A sum of squares for two coupled anharmonic coordinates

(a) A particle in two dimensions has H = −∇² + V with V = 2x⁴ − 4x² + xy/4 + 4y² (ħ²/2m = 1). E₀ is its lowest energy. Enclose E₀ between a sum of squares and a Gaussian.
(b) As in (a), with V = 4x⁴ − 4x² + xy/4 + 4y².
(c) As in (a), with V = 9x⁴ − 4x² + xy/4 + 4y².

Bounds are rounded outwards (lower ones down, upper ones up). Gaps and percentages come from the rounded numbers as printed.

(a) For any real vector field W, H = ΣAᵢ†Aᵢ + U with Aᵢ = ∂ᵢ + Wᵢ and U = V + div W − |W|². So E₀ ≥ min U.

W = (x, y) has div W = 2 and |W|² = x² + y², so
  U = 2x⁴ − 5x² + xy/4 + 3y² + 2
    = 2(x² − 13/10)² + (1/5)(x + 5y/8)² + 187y²/64 − 69/50
and E₀ ≥ −69/50 = −1.38.

W = (x/2, 7y/4) has div W = 9/4 and |W|² = x²/4 + 49y²/16, so
  U = 2x⁴ − 17x²/4 + xy/4 + 15y²/16 + 9/4
    = 2(x² − 43/40)² + (1/20)(x + 5y/2)² + 5y²/8 − 49/800
and E₀ ≥ −49/800 > −0.07.

W = (x/2 + y/20, x/20 + 19y/10) has div W = 12/5 and |W|² = 101x²/400 + 6xy/25 + 289y²/80, so
  U = 2x⁴ − 1701x²/400 + xy/100 + 31y²/80 + 12/5
    = 2(x² − 341/320)² + (1/100)(x + y/2)² + 77y²/200 + 6599/51200
and E₀ ≥ 6599/51200 > 0.12.

Upper bound. Let ψ² be Gaussian with covariance C = [[α, κ], [κ, β]] and mean 0, so that its kinetic energy is tr C⁻¹/4. Here ⟨V⟩ = 6α² − 4α + κ/4 + 4β. With α = 1/2, β = 1/4 and κ = 0, E₀ ≤ (1/2 + 1) + (3/2 − 2 + 1) = 2.

So 0.12 ≤ E₀ ≤ 2.00, a gap of 50% of the zero-point energy (3.74). Numerically (uncertified) E₀ ≈ 1.738. On the same scale the lower bounds −1.38, −0.07 and 0.12 miss it by 83%, 48% and 43%, and the upper by 7.0%.

(b) W = (x, y) has div W = 2 and |W|² = x² + y², so
  U = 4x⁴ − 5x² + xy/4 + 3y² + 2
    = 4(x² − 21/32)² + (1/4)(x + y/2)² + 47y²/16 + 71/256
and E₀ ≥ 71/256 > 0.27.

W = (4x/5, 9y/5) has div W = 13/5 and |W|² = 16x²/25 + 81y²/25, so
  U = 4x⁴ − 116x²/25 + xy/4 + 19y²/25 + 13/5
    = 4(x² − 121/200)² + (1/5)(x + 5y/8)² + 1091y²/1600 + 11359/10000
and E₀ ≥ 11359/10000 > 1.13.

W = (9x/10 + y/20, x/20 + 19y/10) has div W = 14/5 and |W|² = 13x²/16 + 7xy/25 + 289y²/80, so
  U = 4x⁴ − 77x²/16 − 3xy/100 + 31y²/80 + 14/5
    = 4(x² − 39/64)² + (1/16)(x − 6y/25)² + 3839y²/10000 + 6731/5120
and E₀ ≥ 6731/5120 > 1.31.

Upper bound. Here ⟨V⟩ = 12α² − 4α + κ/4 + 4β. With α = 1/4, β = 1/4 and κ = 0, E₀ ≤ (1 + 1) + (3/4 − 1 + 1) = 11/4 = 2.75.

So 1.31 ≤ E₀ ≤ 2.75, a gap of 40% of the zero-point energy (3.59). Numerically (uncertified) E₀ ≈ 2.588. On the same scale the lower bounds 0.27, 1.13 and 1.31 miss it by 65%, 41% and 36%, and the upper by 4.5%.

(c) W = (5x/3, 5y/3) has div W = 10/3 and |W|² = 25x²/9 + 25y²/9, so
  U = 9x⁴ − 61x²/9 + xy/4 + 11y²/9 + 10/3
    = 9(x² − 32/81)² + (1/3)(x + 3y/8)² + 677y²/576 + 1406/729
and E₀ ≥ 1406/729 > 1.92.

W = (3x/2, 11y/6) has div W = 10/3 and |W|² = 9x²/4 + 121y²/36, so
  U = 9x⁴ − 25x²/4 + xy/4 + 23y²/36 + 10/3
    = 9(x² − 13/36)² + (1/4)(x + y/2)² + 83y²/144 + 311/144
and E₀ ≥ 311/144 > 2.15.

Upper bound. Here ⟨V⟩ = 27α² − 4α + κ/4 + 4β. With α = 1/5, β = 1/5 and κ = 0, E₀ ≤ (5/4 + 5/4) + (27/25 − 4/5 + 4/5) = 179/50 = 3.58.

So 2.15 ≤ E₀ ≤ 3.58, a gap of 37% of the zero-point energy (3.88). Numerically (uncertified) E₀ ≈ 3.438. On the same scale the lower bounds 1.92 and 2.15 miss it by 39% and 33%, and the upper by 3.7%.